A moment hierarchy for spins 3/2 on a dodecahedron

All 20 sites have spin s = 3/2. H = Σ J Sᵢ·Sⱼ over 30 bonds:
J = 1 on the path 1–2–…–20, 1–8, 1–17, 2–15, 3–7, 4–14, 5–12, 6–10, 9–18, 11–19, 13–20, 16–20
It has 1.1×10¹² states and 120 site symmetries. Enclose its ground-state energy E₀.

Bounds are rounded outwards (lower ones down, upper ones up), and μ is rounded up. Gaps and percentages come from the printed bounds.

Luttinger–Tisza. The matrix J has det(x − J) = x⁴(x + 2)⁴(x − 1)⁵(x − 3)(x² − 5)³. Its lowest eigenvalue is about −2.2361 (3-fold), so J + μ ⪰ 0 for μ = 2.237. Then H + ½Σ μSᵢ² is a sum of squares, and E₀ ≥ −½Σ μ s(s+1) = −½(20×2.237×3.75) ≥ −83.888. With s² instead, unentangled states have ⟨H⟩ ≥ −50.333.

Or split H into solvable pieces and their symmetry images, and add up the minima. S(A) sums the spins on the sites A:
  0.5 S₁·S(2,8,17) ≥ −0.5×(3/2)×(9/2 + 1) = −4.125 [20 images]
Pairs in several pieces get their full J: 2×0.5 = 1 on 1–2 (and pairs equivalent by symmetry). So E₀ ≥ −20×4.125 = −82.5. Luttinger–Tisza's optimum would make 0.5 S₁·S(2,8,17) ≈ −4.19, below its minimum.

Matrix-product states of spin 0 keeping 10, 30, 100 and 300 multiplets (67 s) certify E₀ ≤ −59.148, −61.303, −62.006 and −62.356. From below, minimize ⟨H⟩ over moments that obey ⟨O†O⟩ ≥ 0 for O in a growing span of operators, and two commutator conditions that any ground state meets. Quadratics are Sᵢ·Sⱼ, Sᵢ×Sⱼ and the symmetric traceless tensors SᵢᵃSⱼᵇ (also with i = j). Gaps are relative to the best trial energy, −62.356:
  the identity and the 20 spins, which is Luttinger–Tisza with the best μ (5 moments, <0.1 s): E₀ ≥ −83.853, gap 34%
  + quadratics on the 30 bonds (37 moments, <0.1 s): E₀ ≥ −66.878, gap 7.3%
  + quadratics on 90 pairs within distance 2 (127 moments, 0.2 s): E₀ ≥ −66.639, gap 6.9%
  + quadratics on all 190 pairs (200 moments, 0.5 s): E₀ ≥ −65.489, gap 5.0%
  + ⟨[H, Sᵢ·Sⱼ×Sₖ]⟩ = 0 (200 moments, 0.3 s): E₀ ≥ −65.378, gap 4.8%
  + ⟨[O†, [H, O]]⟩ ≥ 0 (200 moments, 0.9 s): E₀ ≥ −64.812, gap 3.9%
  + Sᵢ(Sⱼ·Sₖ) and Sᵢ·Sⱼ×Sₖ on connected sites (509 moments, 2 s): E₀ ≥ −63.845, gap 2.4%
So −3.1923 ≤ E₀/20 ≤ −3.1178. Entanglement gains at least −50.333 + 62.356 = 12.023, and the enclosure's width, 1.489, is 12% of that.

The quadratics gain 18.364 in reaching −65.489. That bound falls to −67.359 (10% of the gain lost) without Sᵢ·Sⱼ, falls to −78.303 (70% of the gain lost) without Sᵢ×Sⱼ and falls to −65.568 (under 1% of the gain lost) without the tensors.

Uncertified mean ⟨Sᵢ·Sⱼ⟩ in the last relaxation (trial state in brackets):
  distance 1: −2.13 (−2.08) on 30 pairs like 1–2
  distance 2: 0.69 (0.63) on 60 pairs like 1–3
  distance 3: −0.57 (−0.46) on 60 pairs like 1–4
  distance 4: 1.13 (0.84) on 30 pairs like 1–5
  distance 5: −1.50 (−1.11) on 10 pairs like 1–12
The pieces' gap of 32% arises as the trial state's unrounded correlations give 0.5 S₁·S(2,8,17) ≈ −3.1 against −4.125.

With ⟨H⟩ at most the trial energy, quadratics and commutators certify that in any ground state ⟨Sᵢ·Sⱼ⟩, averaged over the 60 pairs like 1–3, is in [0.47, 0.79], out of [−3.75, 2.25]. Likewise S(S+1) ≤ 19.2, so the total spin is at most 3.